Where the heavier nuclei go in HeH₄⁵⁺ as an uneven chain

Sites 1–5 are fixed on the z axis at 0, 0.9, 1.8, 2.7 and 4.5. Arrangement I has He on 1; II has He on 2; III has He on 3; IV has He on 4; V has He on 5. The other sites hold protons. An electron in ℝ³ has H = −½Δ − Σ Zᵢ/rᵢ in atomic units, Zᵢ being the 5 charges and rᵢ its distances to them. How do I, II, III, IV and V rank by the ground energy E, and by E + U with the nuclear repulsion U?

Bounds are rounded outwards (lower ones down, upper ones up). Differences and the percentage come from the printed bounds.

First, each one's point group, its repulsion, and the upper bound from an atomic orbital exp(−Zᵢrᵢ) on the best site:
I (C∞v): U = 4/0.9 + 4/1.8 + 3/2.7 + 1/3.6 + 2/4.5 = 8.5. Site 1 feels the potential 1/0.9 + 1/1.8 + 1/2.7 + 1/4.5 ≈ 2.26, and gives E ≤ −4.17.
II (C∞v): U = 5/0.9 + 4/1.8 + 2/2.7 + 2/3.6 + 1/4.5 is in [9.296296, 9.296297]. Site 2 feels the potential 2/0.9 + 1/1.8 + 1/3.6 ≈ 3.06, and gives E ≤ −4.88.
III (C∞v): U = 5/0.9 + 4/1.8 + 3/2.7 + 1/3.6 + 1/4.5 is in [9.388888, 9.388889]. Site 3 feels the potential 2/0.9 + 1/1.8 + 1/2.7 ≈ 3.15, and gives E ≤ −4.97.
IV (C∞v): U = 4/0.9 + 5/1.8 + 3/2.7 + 1/3.6 + 1/4.5 is in [8.833333, 8.833334]. Site 4 feels the potential 1/0.9 + 2/1.8 + 1/2.7 ≈ 2.59, and gives E ≤ −4.50.
V (C∞v): U = 3/0.9 + 4/1.8 + 3/2.7 + 2/3.6 + 2/4.5 is in [7.666666, 7.666667]. Site 5 feels the potential 1/1.8 + 1/2.7 + 1/3.6 + 1/4.5 ≈ 1.43, and gives E ≤ −3.42.

By Lieb's monotonicity theorem, E can't fall if none of the 10 distances shrinks. No matching of equal nuclei does that for any two of I, II, III, IV and V.

Write E = −k²/2. Relative to −½Δ + k²/2, each k/rᵢ has the eigenvalue 1/n on the nth shell of Sturmians (hydrogen orbitals with exponent k) about its site. Raising these to 1/(N+1) past shell N can only strengthen the attraction, and dropping them only weaken it, so finite matrices enclose E (Birman–Schwinger). The table has these enclosures, and how many of the 10 pairs they order.
N | I | II | III | IV | V | by E | by E+U | time
2 | [−5.88, −3.35] | [−6.11, −3.80] | [−6.11, −3.80] | [−5.89, −3.38] | [−5.57, −2.57] | 0 | 0 | 90 ms
4 | [−4.85, −4.03] | [−5.30, −4.58] | [−5.31, −4.63] | [−4.92, −4.25] | [−4.09, −3.36] | 3 | 0 | 90 ms
6 | [−4.62, −4.26] | [−5.12, −4.80] | [−5.16, −4.94] | [−4.78, −4.59] | [−3.82, −3.66] | 8 | 3 | 0.1 s
8 | [−4.55, −4.39] | [−5.07, −4.93] | [−5.124, −5.037] | [−4.741, −4.663] | [−3.778, −3.723] | 9 | 8 | 0.2 s
12 | [−4.514, −4.467] | [−5.034, −4.996] | [−5.105, −5.079] | [−4.723, −4.697] | [−3.765, −3.749] | 10 | 9 | 0.4 s

N = 12 leaves open II/III in E + U. The ground state is invariant under its point group, and the same shells give a floor ρ under the second invariant level. So an invariant Gaussian trial function with variance σ² has Temple's E ≥ ⟨H⟩ − σ²/(ρ − ⟨H⟩).
II: 255 functions (19 s) give E ≤ ⟨H⟩ ≤ −5.0212888 and σ² ≤ 0.000143; with ρ = −3.48, E(II) ≥ −5.0212888 − 0.000143/1.5412888 ≥ −5.021382.
III: 255 functions (16 s) give E ≤ ⟨H⟩ ≤ −5.0955766 and σ² ≤ 0.000144; with ρ = −3.43, E(III) ≥ −5.0955766 − 0.000144/1.6655766 ≥ −5.095664.

With the best bounds above, the differences in E are II − III in [0.07419, 0.07438], IV − II in [0.298, 0.325], I − IV in [0.183, 0.256] and V − I in [0.702, 0.765]. So III < II < IV < I < V. The widest enclosure is 3.5% of the least difference between III and V, 1.3305766. The differences in E + U are I − V in [0.068, 0.132], IV − I in [0.077, 0.151], II − IV in [0.138, 0.165] and III − II in [0.01821, 0.01840]. So V < I < IV < II < III.